Building the Kantorovich potential of four electrons on 10 sites of a square lattice

A finite lattice model has four electrons, at most one per site. The sites are A (1,0), B (2,0), C (3,0), D (1,1), E (2,1), F (3,1), G (0,2), H (1,2), J (2,2), K (3,2):

    A B C
    D E F
  G H J K

The gate-screened pair energy 100(1/r − 1/√(r² + 16)) is rounded to w = 76, 47, 28, 23, 15, 13, 12, 9 at squared distances r² = 1, 2, 4, 5, 8, 9, 10, 13. The mean occupations are ρ = A 0.6, B 0.2, C 0.2, D 0.4, E 0.4, F 0.2, G 0.6, H 0.6, J 0.2, K 0.6. A plan is a mixture of configurations (lists of occupied sites) with these means, and V is the least mean repulsion of any plan. No quantum state with these occupations has less.

The pair energies are
   B  C  D  E  F  G  H  J  K
A 76 28 76 47 23 23 28 23 15
B    76 47 76 47 15 23 28 23
C       23 47 76  9 15 23 28
D          76 28 47 76 47 23
E             76 23 47 76 47
F                12 23 47 76
G                   76 28 13
H                      76 28
J                         76

Given any potential u on the sites, call a configuration's repulsion minus its sum of u its net energy. If c is the lowest of the 210 net energies, averaging gives V ≥ c + Σ u_i ρ_i. Start from the Hartree potential Σ_{j≠i} w_ij ρ_j, rounded: u = A 119, B 162, C 111, D 193, E 184, F 156, G 108, H 156, J 191, K 102. The lowest is BDFJ, with c = 244 − 162 − 193 − 156 − 191 = −458, so V ≥ −458 + 565.8 = 107.8.

If every lowest configuration has at most k electrons in a set S, but ρ(S) > k, raising u on S by δ gains δ(ρ(S) − k), until a fuller configuration ties. Each step scans many sets for an S with a large gain. It lists the configurations that are lowest, then one that ties with them soonest and its present net energy.
1. S = AHK has ρ = 1.8 but gets none from BDFJ. AFHJ has 2 there, at 220 − 119 − 156 − 156 − 191 = −402, so δ = 56/2 = 28. Now u = (147, 162, 111, 193, 184, 156, 108, 184, 191, 130), c = −458, V ≥ 158.2.
2. S = ACEGK has ρ = 2.4 but gets at most 1 from AFHJ, BDFJ. AFGJ has 2 there, at 156 − 147 − 156 − 108 − 191 = −446, so δ = 12. Now u = (159, 162, 123, 193, 196, 156, 120, 184, 191, 142), c = −470, V ≥ 175.
3. S = CDEFGH has ρ = 2.4 but gets 2 from AFGJ, AFHJ. AEFH has 3 there, at 244 − 159 − 196 − 156 − 184 = −451, so δ = 19. Now u = (159, 162, 142, 212, 215, 175, 139, 203, 191, 142), c = −508, V ≥ 182.6.
4. S = BGK has ρ = 1.4 but gets at most 1 from AEFH, AFGJ, AFHJ, BDFH, DFGJ. BDHK has 2 there, at 220 − 162 − 212 − 203 − 142 = −499, so δ = 9. Now u = (159, 171, 142, 212, 215, 175, 148, 203, 191, 151), c = −517, V ≥ 186.2.
5. S = ADGH has ρ = 2.2 but gets 2 from AFGJ, BDFH, BDHK, DFGJ. AFGH has 3 there, at 185 − 159 − 175 − 148 − 203 = −500, so δ = 17. Now u = (176, 171, 142, 229, 215, 175, 165, 220, 191, 151), c = −551, V ≥ 189.6.
6. S = CEGK has ρ = 1.8 but gets at most 1 from AFGH, AFGJ, BDFH, BDHK, DFGJ. AEHK has 2 there, at 212 − 176 − 215 − 220 − 151 = −550, so δ = 1. Now u = (176, 171, 143, 229, 216, 175, 166, 220, 191, 152), c = −552, V ≥ 190.4.
7. S = GK has ρ = 1.2 but gets 1 from AEHK, AFGH, AFGJ, BDHK, CDGJ, DFGJ. BDGK has 2 there, at 168 − 171 − 229 − 166 − 152 = −550, so δ = 2. Now u = (176, 171, 143, 229, 216, 175, 168, 220, 191, 154), c = −554, V ≥ 190.8.

The lowest configurations can now be mixed into ρ, and such a plan attains the bound:
probability | configuration | repulsion | sum of u
0.4 | AEHK | 47 + 28 + 15 + 47 + 47 + 28 = 212 | 766
0.2 | AFGH | 23 + 23 + 28 + 12 + 23 + 76 = 185 | 739
0.2 | BDGK | 47 + 15 + 23 + 47 + 23 + 13 = 168 | 722
0.2 | CDGJ | 23 + 9 + 23 + 47 + 47 + 28 = 177 | 731
Hence V = 0.4·212 + 0.2·185 + 0.2·168 + 0.2·177 = 190.8, which is 91.84 below the mean field, Σ_{i<j} w_ij ρ_i ρ_j = 282.64. Relative to that 91.84, the gap was 90% initially, 17% after step 2, 5.0% after step 4 and 0.44% after step 6.

Since c doesn't depend on ρ, the same u is a tangent bound for every other density:
charge moved | tangent bound | exact | an optimal plan
0.2 from A to C | 190.8 − 0.2·33 = 184.2 | 188 | 0.4 AEHK + 0.2 BFGH + 0.2 CDGJ + 0.2 CDGK
0.2 from B to J | 190.8 + 0.2·20 = 194.8 | 198.6 | 0.4 AEHK + 0.2 AGHK + 0.2 CDGJ + 0.2 DFGJ
0.4 from A to J | 190.8 + 0.4·15 = 196.8 | 217.2 | 0.2 AEHK + 0.2 BHJK + 0.2 CDGJ + 0.2 DFGJ + 0.2 EGHK
0.4 from E to F | 190.8 − 0.4·41 = 174.4 | 179 | 0.2 AFGH + 0.2 AFGJ + 0.2 AFHK + 0.2 BDGK + 0.2 CDHK